Weighted Anderson clusters for a spin-1 Heisenberg strip with four sites and two triangles per cell

Each cell n ∈ ℤ has spins aₙ, bₙ, cₙ and dₙ of length 1 (ħ = 1), and

H = Σₙ [aₙ·bₙ + bₙ·dₙ + aₙ·cₙ + cₙ·dₙ + bₙ·cₙ + bₙ·bₙ₊₁].

Bound the ground-state energy per cell, e, by sharing each coupling among its copies in a finite cluster, equally and then optimally.

Gaps come from the printed, rounded bounds. A tiny safety margin can put a bound just below a level that is a round number.

If the translates of K add up to H, then e is at least K's lowest level. All bounds are verified and rounded outwards. On the consecutive sites a₁, b₁, c₁, d₁, a₂, b₂ (written a₁…b₂), equal shares give

K = (1/2) (a₁·b₁ + a₂·b₂) + b₁·d₁ + a₁·c₁ + c₁·d₁ + b₁·c₁ + b₁·b₂.

The lowest sectors of K begin at −6.2682 for total spin 0 (15 multiplets), −6.068 for 1 (36), −5.426 for 2 (40) and −4.222 for 3 (29). So e ≥ −6.269.

The lowest multiplet has ⟨a₁·b₁⟩ = −0.80 and ⟨a₂·b₂⟩ = −1.54. To first order, moving part of a positive coupling to a copy with a higher mean raises the level. Optimizing and rounding gives

K = a₁·b₁ + b₁·d₁ + a₁·c₁ + c₁·d₁ + b₁·c₁ + b₁·b₂.

The lowest sectors of K begin at −6.00000 for total spin 0, −6.00000 for 1, −6.00000 for 2 and −5 for 3. So e ≥ −6.00001. These shares leave a₂ out altogether. This cluster's −6 in the table below was confirmed in exact arithmetic.

Matrix-product states of bond dimension χ give e ≤ −4.996 (χ = 2), −5.455 (χ = 4), −5.565 (χ = 8), −5.602 (χ = 16), −5.611 (χ = 32) and −5.614 (χ = 48). For 4 of the 9 clusters tried, picked by their results, the table has the lower bound with equal shares, that level's total spin, and the bound with optimized shares. A gap is the distance to −5.614 as a fraction of |e| ≈ 5.614.

cluster | spins | states | equal shares | total spin | gap | optimized | gap | time
a₁…b₂ | 6 | 729 | −6.269 | 0 | 12% | −6 | 6.9% | 0.04 s
d₁…b₃ | 7 | 2187 | −6.269 | 1 | 12% | −6.00001 | 6.9% | 0.05 s
a₁…d₂ | 8 | 6561 | −6.00001 | 0 | 6.9% | −6.00001 | 6.9% | 0.07 s
b₁…b₃ | 9 | 19683 | −6.447 | 0 | 15% | −5.740 | 2.2% | 1 s

So −5.740 ≤ e ≤ −5.614. The lower bound comes from the row b₁…b₃, by a separate certificate that is not printed.

On b₁…b₃, the rounded shares below, listed from left to right, prove e ≥ −5.744. This cluster's −5.740 in the table above uses the shares before rounding. At the optimum, some state of the lowest level gives all copies of a term one mean. The means are uncertified.

term | copies' means at equal shares | new shares | common mean at the optimum | trial state
aₙ·bₙ | −0.91, −1.76 | 1, 0 | −1.204 | −1.183
bₙ·dₙ | −0.88, −1.39 | 0.06, 0.94 | −1.183 | −1.183
aₙ·cₙ | −1.75 | 1 | −1.498 | −1.500
cₙ·dₙ | −1.00, −1.14 | 0.04, 0.96 | −1.502 | −1.500
bₙ·cₙ | −0.88, 0.71 | 0.03, 0.97 | 0.795 | 0.789
bₙ·bₙ₊₁ | −1.07, −1.07 | 0.51, 0.49 | −1.149 | −1.037

With coupling J on bₙ·bₙ₊₁, the cluster a₁…b₂ has these rounded best shares. The upper bounds use χ ≤ 16.

J | equal-share bound | shares of aₙ·bₙ | e ≥ | e ≤
0.25 | −5.404 | 1, 0 | −5.088 | −5.043
0.5 | −5.623 | 1, 0 | −5.323 | −5.171
1.5 | −7.032 | 1, 0 | −6.793 | −6.163
2 | −7.857 | 1, 0 | −7.646 | −6.770